Contact forces on a line: energy bounds for AAB, AAC and AABC with masses 4 : 3 : 4

Particles on a continuous line, at zero total momentum, have H = Σpᵢ²/2mᵢ − Σgᵢⱼ δ(xᵢ − xⱼ), with ħ = 1, masses m_A = 4, m_B = 3 and m_C = 4, and couplings g_AA = 1, g_AB = 3, g_AC = 3 and g_BC = 2. Like particles are bosons. Bound the bottom E of the spectrum of AAB, AAC and AABC, and test its stability.

Bounds given as decimals are rounded outwards (lower ones down, upper ones up), and decimal values of ε down. Percentages come from the printed numbers.

Pairs. If the kinetic energy is shared out as Σaᵢⱼpᵢⱼ², with pᵢⱼ conjugate to xᵢ − xⱼ, each attractive pair contributes at least −g²/4a. With μ the reduced mass, the naive a = 1/[2μ(N − 1)], for N particles, drops the pairs' overall motion, and Hall and Post's a = (mᵢ + mⱼ)/(2μΣm) does not. Their optimized version also mixes spectators' momenta into each pᵢⱼ (particles are numbered alphabetically). Percentages are gaps to the best upper bound, relative to its size.
For AAB, the attractive pairs AA and AB get a = (1/8, 7/48) and E ≥ −2 + 2 × (−108/7) = −230/7 (62%), or a = (2/11, 49/264) and E ≥ −11/8 + 2 × (−594/49) ≥ −25.62 (26%). With p₁₂ = (p₁ − p₂)/2 and p₁₃ = (p₁ − p₃)/2 − (1/10)p₂, the shares can be a = (0.08163, 0.2338), rounded down, and E ≥ −22.31 (10%).
For AAC, the attractive pairs AA and AC get a = (1/8, 1/8) and E ≥ −2 + 2 × (−18) = −38 (65%), or a = (1/6, 1/6) and E ≥ −3/2 + 2 × (−27/2) = −57/2 (24%). With p₁₂ = (p₁ − p₂)/2 and p₁₃ = (p₁ − p₃)/2 − (3/20)p₂, the shares can be a = (0.076131, 0.20576), rounded down, and E ≥ −25.16 (9.1%).
For AABC, the attractive pairs AA, AB, AC and BC get a = (1/12, 7/72, 1/12, 7/72) and E ≥ −3 + 2 × (−162/7) + 2 × (−27) − 72/7 = −795/7 (92%), or a = (2/15, 49/360, 2/15, 49/360) and E ≥ −15/8 + 2 × (−810/49) + 2 × (−135/8) − 360/49 ≥ −76.04 (29%). With p₁₂ = (p₁ − p₂)/2, p₁₃ = (p₁ − p₃)/2 − (1/52)p₂ + (3/52)p₄, p₁₄ = (p₁ − p₄)/2 − (2/23)p₂ and p₃₄ = (p₃ − p₄)/2 − (3/52)(p₁ + p₂), the shares can be a = (0.054060, 0.16539, 0.15493, 0.11131), rounded down, and E ≥ −69.87 (18%).

Orderings. Cut space into the orderings of the particles, and split each contact's g into shares y and y′ for the two orderings that meet there. In one ordering, give the particles numbers u that step up by y from left to right. Completing the squares |∂ᵢΨ + 2mᵢuᵢΨ|², with Σmu shifted to 0, absorbs those shares and leaves the energy ε = −2[Σmu² − (Σmu)²/Σm], so E ≥ min ε. One choice is y = g/2. Another is Barta's, 2mᵢuᵢ = −∂ᵢ ln ψ for ψ = exp(−Σκᵢⱼ|xᵢ − xⱼ|) with κ = μg, and then ε is ψ's local energy. Mirror images are counted together.
For AAB, κ = 2 (AA) and 36/7 (AB).
ordering | ε for y = g/2 | 2mu from ψ | its ε
AAB | −158/11 | −50/7, −22/7, 72/7 | −1237/49
ABA | −36 | −50/7, 0, 50/7 | −625/49
Halving is limited by ABA, where u = (0, 3/2, 3) and E ≥ −2[171/4 − (33/2)²/11] = −36 (77%). Barta's choice is limited by AAB, and gives E ≥ −1237/49 (24%).
For AAC, κ = 2 (AA) and 6 (AC).
ordering | ε for y = g/2 | 2mu from ψ | its ε
AAC | −52/3 | −8, −4, 12 | −28
ACA | −36 | −8, 0, 8 | −16
Halving is limited by ACA, where u = (0, 3/2, 3) and E ≥ −2[45 − 18²/12] = −36 (56%). Barta's choice is limited by AAC, and gives E ≥ −28 (21%).
For AABC, κ = 2 (AA), 36/7 (AB), 6 (AC) and 24/7 (BC).
ordering | ε for y = g/2 | 2mu from ψ | its ε
AABC | −134/3 | −92/7, −64/7, 48/7, 108/7 | −3412/49
AACB | −598/15 | −92/7, −64/7, 60/7, 96/7 | −508/7
ABAC | −444/5 | −92/7, −24/7, 8/7, 108/7 | −2620/49
ABCA | −1012/15 | −92/7, −24/7, 24/7, 92/7 | −2284/49
ACAB | −396/5 | −92/7, −24/7, 20/7, 96/7 | −388/7
BAAC | −652/15 | −96/7, −20/7, 8/7, 108/7 | −436/7
Halving is limited by ABAC, where u = (0, 3/2, 3, 9/2) and E ≥ −2[495/4 − (69/2)²/15] = −444/5 (50%). Barta's choice is limited by AACB, and gives E ≥ −508/7 (23%).

Best shares. Maximizing min ε, with y + y′ ≥ g at each contact, is a convex problem, whose solution is rounded here. The last column compares its multipliers with the orderings' probabilities in the best one-term trial state, each rounded so that they add up to 1. For AAB:
ordering | y | ε | probability
AAB | 0.5, 1.87 | −20.62 | 0.663 / 0.614
ABA | 1.13, 1.13 | −20.44 | 0.337 / 0.386
So E ≥ −20.62, and with six decimals in y, E ≥ −20.56 (1.3%, 0.05 s).
For AAC:
ordering | y | ε | probability
AAC | 0.5, 1.794 | −23.29 | 0.639 / 0.607
ACA | 1.206, 1.206 | −23.28 | 0.361 / 0.393
So E ≥ −23.29, and with six decimals in y, E ≥ −23.28 (0.91%, 0.01 s).
For AABC:
ordering | y | ε | probability
AABC | 0.5, 1.996, 0.851 | −59.23 | 0.144 / 0.134
AACB | 0.5, 1.94, 1.149 | −59.26 | 0.168 / 0.155
ABAC | 1.141, 1.004, 1.584 | −59.25 | 0.161 / 0.165
ABCA | 1.319, 1, 1.416 | −59.24 | 0.167 / 0.177
ACAB | 1.253, 1.06, 1.681 | −59.23 | 0.187 / 0.191
BAAC | 1.859, 0.5, 1.747 | −59.23 | 0.173 / 0.178
So E ≥ −59.26, and with six decimals in y, E ≥ −59.24 (0.34%, 0.03 s).

Upper bounds. The state exp(−Σ c × gap between neighbours) is continuous if each rate c depends only on the two groups that the gap separates, and an ordering then has weight Π1/c, as does its mirror image.
For AAB, ψ has c = 50/7 (A|AB) and 72/7 (B|AA), and the weighted mean of its ε gives E ≤ −20.01. Rates (7.7, 9.7) give −20.22, and a sum of six such terms gives −20.29 (0.3 s).
For AAC, ψ has c = 8 (A|AC) and 12 (C|AA), and the weighted mean of its ε gives E ≤ −160/7. Rates (8.5, 11) give −22.99, and a sum of six such terms gives −23.07 (0.4 s).
For AABC, ψ has c = 92/7 (A|ABC), 96/7 (B|AAC), 108/7 (C|AAB), 156/7 (AA|BC) and 116/7 (AB|AC), and the weighted mean of its ε gives E ≤ −58.71. Rates (14, 13, 15, 21, 17) give −58.86, and a sum of six such terms gives −59.04 (2.5 s).

Result. The same method bounds the fragments, whose energies are the break-up thresholds. For AAB, −20.56 ≤ E ≤ −20.29. The thresholds obey E(AB) ≥ −54/7 and E(AA) ≥ −1, so AAB is stable by at least 12. For AAC, −23.28 ≤ E ≤ −23.07. The thresholds obey E(AC) ≥ −9 and E(AA) ≥ −1, so AAC is stable by at least 14. For AABC, −59.24 ≤ E ≤ −59.04. The thresholds obey E(ABC) ≥ −26.25, E(AAC) ≥ −23.28, E(AAB) ≥ −20.56 and E(AC) + E(AB) ≥ −16.72, and the rest are no lower than the last, so AABC is stable by at least 32.